A two-dimensional donor in a disc with a magnetic field: local-energy bounds

In effective atomic units, H = ½(−i∇ + A)² − 2/r acts in the 2D continuum region r < 0.5, with ψ = 0 at r = 0.5. The vector potential A_φ = 4r describes a uniform field B = 8. States go as e^(imφ). Bound E, the second level with m = 0, from both sides. Levels are counted within that sector.

Bounds, including intermediate ones, are rounded outwards (lower ones down, upper ones up). Gaps and shortfalls come from the printed numbers.

Here ½(m/r + A_φ)² = 8r². The term 8r² is at least 0. Removing the wall at r = 0.5 lowers every level, to the Coulomb level n = 3/2, so E ≥ −2²/(2·1.5²) ≥ −0.8889. A share 0.36 of the kinetic energy holds −2/r above its level n = 1/2, −8/0.36. The other 0.64 sees the empty cavity, whose second level exceeds 60.94, so E ≥ 0.64·60.94 − 8/0.36 ≥ 16.77.

Put r = ½x and write the radial function as f(x). On 0 < x < 1,
  Hf = [−2x f″ − 2f′ − (4 − 2x³)f]/x.
The boundary condition is f(1) = 0. Any such f with one simple node and a bounded local energy e = Hf/f is the second eigenfunction of H − e, with eigenvalue 0, so E lies between the extremes of e. The node is put at x = 3/8. For e to stay finite, f needs f′(0) = −2f(0) (the cusp), f″(1) = −f′(1) and f″(3/8) = −(8/3)f′(3/8).

The simplest choice is f = 22599 − 45198x − 116163x² + 239562x³ − 97088x⁴ − 3712x⁵ = (1 − x)(3 − 8x)(7533 + 12555x − 12774x² − 464x³). Then e = (370032 + 74296x + 16922x² + 25110x³ − 25548x⁴ − 928x⁵)/(7533 + 12555x − 12774x² − 464x³), which is least near x = 0.39 and greatest at x = 1, so 38.4 ≤ E ≤ 67.2.

Degree 6 allows:
  f = (1 − x)(3 − 8x)(297 + 495x − 222x² − 704x³ + 384x⁴) = 891 − 1782x − 3735x² + 4290x³ + 7120x⁴ − 9856x⁵ + 3072x⁶,
  f′ = −1782 − 7470x + 12870x² + 28480x³ − 49280x⁴ + 18432x⁵,
  f″ = −7470 + 25740x + 85440x² − 197120x³ + 92160x⁴,
  x·Hf = 37008x − 62280x² − 243218x³ + 460756x⁴ − 189230x⁵ − 3708x⁶ + 14240x⁷ − 19712x⁸ + 6144x⁹,
  e = (12336 + 24472x − 24238x² − 546x³ − 444x⁴ − 1408x⁵ + 768x⁶)/(297 + 495x − 222x² − 704x³ + 384x⁴).
Expand both polynomials in x^j(1 − x)^(6 − j):
j | numerator | denominator | ratio
0 | 12336 | 297 | 41.54
1 | 98488 | 2277 | 43.25
2 | 283162 | 6708 | 42.21
3 | 393942 | 9298 | 42.37
4 | 282250 | 6345 | 44.48
5 | 95490 | 2025 | 47.16
6 | 10940 | 250 | 43.76
The denominators are positive, so f has no other zero and e is a weighted mean of the ratios. Rows 0 and 5, rounded outwards, prove 41.53 ≤ E ≤ 47.16. Subdivision sharpens that to 41.53 ≤ E ≤ 45.25, with e least at x = 0.

The next level in the sector is Δ ≈ 87.2 higher. Polynomials that share a numerical solution's node, near x = 0.3712, are fitted to flatten e about its energy. Checked exactly, they give:
degree | lower | upper | gap/Δ | seconds
7 | 43.20 | 44.21 | 0.012 | 0.01
9 | 43.687 | 43.709 | 2.5e-4 | 0.02
11 | 43.69834 | 43.69870 | 4.1e-6 | 0.03
13 | 43.6985187 | 43.6985227 | 4.6e-8 | 0.04

At E ≈ 43.70 the eigenfunction's series begins 1 − 2x − 4.46x² + 5.85x³ + 5.43x⁴ − 5.62x⁵, and f/891 begins 1 − 2x − 4.19x² + 4.81x³ + 7.99x⁴ − 11.1x⁵. The printed f of degree 6 has ⟨r⟩ ≈ 0.2541, against 0.2547 for the eigenfunction (both uncertified). Its bounds are 0.043 Δ apart, while its mean energy is only 7.5e-6 Δ below E (from unrounded values). With the node held at 3/8, the fit of degree 13 gives only 41.9 ≤ E ≤ 44.6, a gap of 0.031 Δ. The comparison bounds fall short of the best upper bound by 0.51 Δ (free atom) and 0.31 Δ (shared kinetic energy).

Local-energy bounds on the lowest level at five values of m:
m | lower | upper
1 | 25.601 | 25.602
0 | −5.103 | −5.102
−1 | 17.601 | 17.602
−2 | 38.610 | 38.611
−3 | 64.041 | 64.042
So E lies above the lowest levels of m = 1, 0, −1 and −2, and below every level of m = −3.